Limits on short-range order in an alloy on the stacked triangular lattice

The infinite stacked triangular lattice consists of the integer points (x, y, z), with metric R² = x² + xy + y² + 2z². A fraction θ of the sites hold solute atoms (n = 1), and the rest host atoms (n = 0). Each symmetry class of pairs has a mean P = ⟨nᵢnⱼ⟩ and a Warren–Cowley parameter α = (P − θ²)/(θ − θ²).

class | R² | example | pairs per site
1 | 1 | (0,0,0) to (1,0,0) | 3
2 | 2 | (0,0,0) to (0,0,1) | 1
3′ | 3 | (0,0,0) to (1,1,0), Δz = 0 | 3

Bound α₃′ from both sides, over all arrangements with (θ, α₁, α₂) = (1/5, 0.6, 0), (2/5, 0.05, −0.6), (2/5, −0.35, 0.15), (1/4, 0.15, 0.35) or (1/4, −0.3, −0.2).

An inequality that holds in every state of a small cluster can be averaged over all the cluster's symmetry images. That makes it a linear constraint on the moments (θ, P₁, P₂, P₃′) in any configuration, periodic or not. Below, a, b, c, … are the values on a cluster's sites, in order, and brackets give the classes of their pairs. Coexisting domains of periodic structures attain any weighted mean of their moments.

For (1/5, 0.6, 0), P = (1 + 4α)/25.
Trivially P₁ ≥ 0, so α₁ ≥ −1/4. Let I be the pure host, with moments (0, 0, 0, 0). Let II be solute atoms only at (0,0,0), with periods (1,0,1), (1,0,−1), (0,2,0) (4-site cell, space group Fmmm), with moments (1/4, 0, 0, 0). The mixture (1/5) I + (4/5) II attains it.
On the pair a (0,0,0), b (1,0,0) [in class 1], L₁ = ⟨b(1−a)⟩ = θ − P₁ ≥ 0.
P₁ = θ − L₁ ≤ 1/5, so α₁ ≤ 1. Let III be the pure solute, with moments (1, 1, 1, 1). The mixture (4/5) I + (1/5) III attains it.

Now fix α₁ = 0.6, so that P₁ = 17/125.
Trivially P₂ ≥ 0, so α₂ ≥ −1/4. Let IV be solute atoms only at (0,0,0), (0,1,1), (0,2,1), with periods (2,−1,−1), (1,1,1), (1,−2,1) (9-site cell, space group R3m), with moments (1/3, 1/9, 0, 0). Let V be solute atoms only where z ≡ 0 mod 2 (2-site cell, space group P6/mmm), with moments (1/2, 1/2, 0, 1/2). The mixture (63/125) I + (36/125) IV + (26/125) V attains it.
On (0,0,0), (0,0,1) [in class 2], L₂ = ⟨b(1−a)⟩ = θ − P₂ ≥ 0.
P₂ = θ − L₂ ≤ 1/5, so α₂ ≤ 1. Let VI be solute atoms only where x − y ≡ 0 mod 3 (3-site cell, space group P6/mmm), with moments (1/3, 0, 1/3, 1/3). The mixture (84/125) I + (24/125) VI + (17/125) III attains it.

Now fix α₂ = 0, so that P₁ = 17/125 and P₂ = 1/25.
On the triangle a (0,0,0), b (1,0,0), c (1,1,0) [ab, bc in class 1; ac in 3′], the integer N = a−b+c has ⟨N⟩ = θ and ⟨N²⟩ = 3θ − 4P₁ + 2P₃′, so N(N−1) ≥ 0 gives L₃ = θ − 2P₁ + P₃′ ≥ 0.
P₃′ = 2P₁ + L₃ − θ ≥ 9/125, so α₃′ ≥ 1/5. Let VII be solute atoms only where y + 2z ≡ 0, 1 mod 4 (4-site cell, space group Cmcm), with moments (1/2, 1/3, 0, 1/6). Let VIII be solute atoms only where y ≡ 0, 1 mod 4 (4-site cell, space group Pmma), with moments (1/2, 1/3, 1/2, 1/6). The mixture (76/125) I + (8/25) VII + (8/125) VIII + (1/125) III attains it.
On (0,0,0), (1,1,0) [in class 3′], L₄ = ⟨b(1−a)⟩ = θ − P₃′ ≥ 0.
P₃′ = θ − L₄ ≤ 1/5, so α₃′ ≤ 1. Let IX be solute atoms only where x − y + z ≡ 0 mod 3 (3-site cell, space group R-3m), with moments (1/3, 0, 0, 1/3). Let X be host atoms only where x − y − z ≡ 0 mod 3 (3-site cell, space group R-3m), with moments (2/3, 1/3, 1/3, 2/3). The mixture (77/125) I + (9/125) IX + (24/125) V + (3/25) X attains it. These bounds on α₃′ span 64% of a lone pair's range, −1/4 to 1. They rule out α₃′ = 0.

For (2/5, 0.05, −0.6), P = (4 + 6α)/25, so P₁ = 43/250 and P₂ = 2/125.
On (2,0,0), (0,1,0), (1,2,0) [all pairs in class 3′], (a+b+c−1)(a+b+c−2) ≥ 0 gives L₅ = 1 − 3θ + 3P₃′ ≥ 0.
P₃′ = (3θ + L₅ − 1)/3 ≥ 1/15, so α₃′ ≥ −7/18. Let XI be solute atoms only where y + z ≡ 0 mod 2 (2-site cell, space group Immm), with moments (1/2, 1/6, 0, 1/6). Let XII be solute atoms only where y ≡ 0 mod 2 (2-site cell, space group Pmmm), with moments (1/2, 1/6, 1/2, 1/6). The mixture (3/5) IV + (17/125) XI + (4/125) XII + (29/125) VII attains it.
P₃′ = θ − L₄ ≤ 2/5, so α₃′ ≤ 1. The mixture (1/250) I + (159/250) IX + (39/125) V + (6/125) X attains it. These bounds on α₃′ span 83% of a lone pair's range, −2/3 to 1.

For (2/5, −0.35, 0.15), P = (4 + 6α)/25, so P₁ = 19/250 and P₂ = 49/250.
On the rhombus a (0,0,0), b (1,0,0), c (0,1,0), d (1,1,0) [ab, ac, bc, bd, cd in 1; ad in 3′], N = a+b+c+d has ⟨N⟩ = 4θ and ⟨N²⟩ = 4θ + 10P₁ + 2P₃′, so (N−1)(N−2) ≥ 0 gives L₆ = 1 − 4θ + 5P₁ + P₃′ ≥ 0.
P₃′ = 4θ + L₆ − 1 − 5P₁ ≥ 11/50, so α₃′ ≥ 1/4. The mixture (14/125) II + (54/125) IX + (8/125) XI + (49/125) XII attains it.
P₃′ = θ − L₄ ≤ 2/5, so α₃′ ≤ 1. The mixture (7/250) I + (48/125) IX + (9/25) VI + (57/250) X attains it. These bounds on α₃′ span 45% of a lone pair's range, −2/3 to 1. They rule out α₃′ = 0.

For (1/4, 0.15, 0.35), P = (1 + 3α)/16, so P₁ = 29/320 and P₂ = 41/320.
On the centred triangle a (1,−1,0), b (−1,0,0), c (0,0,0), d (0,1,0) [ac, bc, cd in 1; ab, ad, bd in 3′], N = a+b−c+d has ⟨N⟩ = 2θ and ⟨N²⟩ = 4θ − 6P₁ + 6P₃′, so N(N−1) ≥ 0 gives L₇ = θ − 3P₁ + 3P₃′ ≥ 0.
P₃′ = (3P₁ + L₇ − θ)/3 ≥ 7/960, so α₃′ ≥ −53/180. Let XIII be solute atoms only where y ≡ 0 mod 3 (3-site cell, space group Cmmm), with moments (1/3, 1/9, 1/3, 0). The mixture (87/320) I + (3/10) IV + (123/320) XIII + (7/160) VII attains it.
P₃′ = θ − L₄ ≤ 1/4, so α₃′ ≤ 1. The mixture (167/320) I + (3/32) IX + (9/80) VI + (87/320) X attains it. These bounds on α₃′ span 97% of a lone pair's range, −1/3 to 1.

For (1/4, −0.3, −0.2), P = (1 + 3α)/16, so P₁ = 1/160 and P₂ = 1/40.
Trivially P₃′ ≥ 0, so α₃′ ≥ −1/3. Let XIV be solute atoms only at (0,0,0), with periods (0,0,1), (2,0,0), (0,2,0) (4-site cell, space group P6/mmm), with moments (1/4, 0, 1/4, 0). The mixture (3/160) I + (9/10) II + (1/40) XIV + (9/160) XIII attains it.
P₃′ = θ − L₄ ≤ 1/4, so α₃′ ≤ 1. The mixture (43/160) I + (21/32) IX + (9/160) VI + (3/160) X attains it. These bounds on α₃′ span 100% of a lone pair's range, −1/3 to 1.

The searches whose results were kept took 0.01 s, with candidate clusters and inequalities already listed.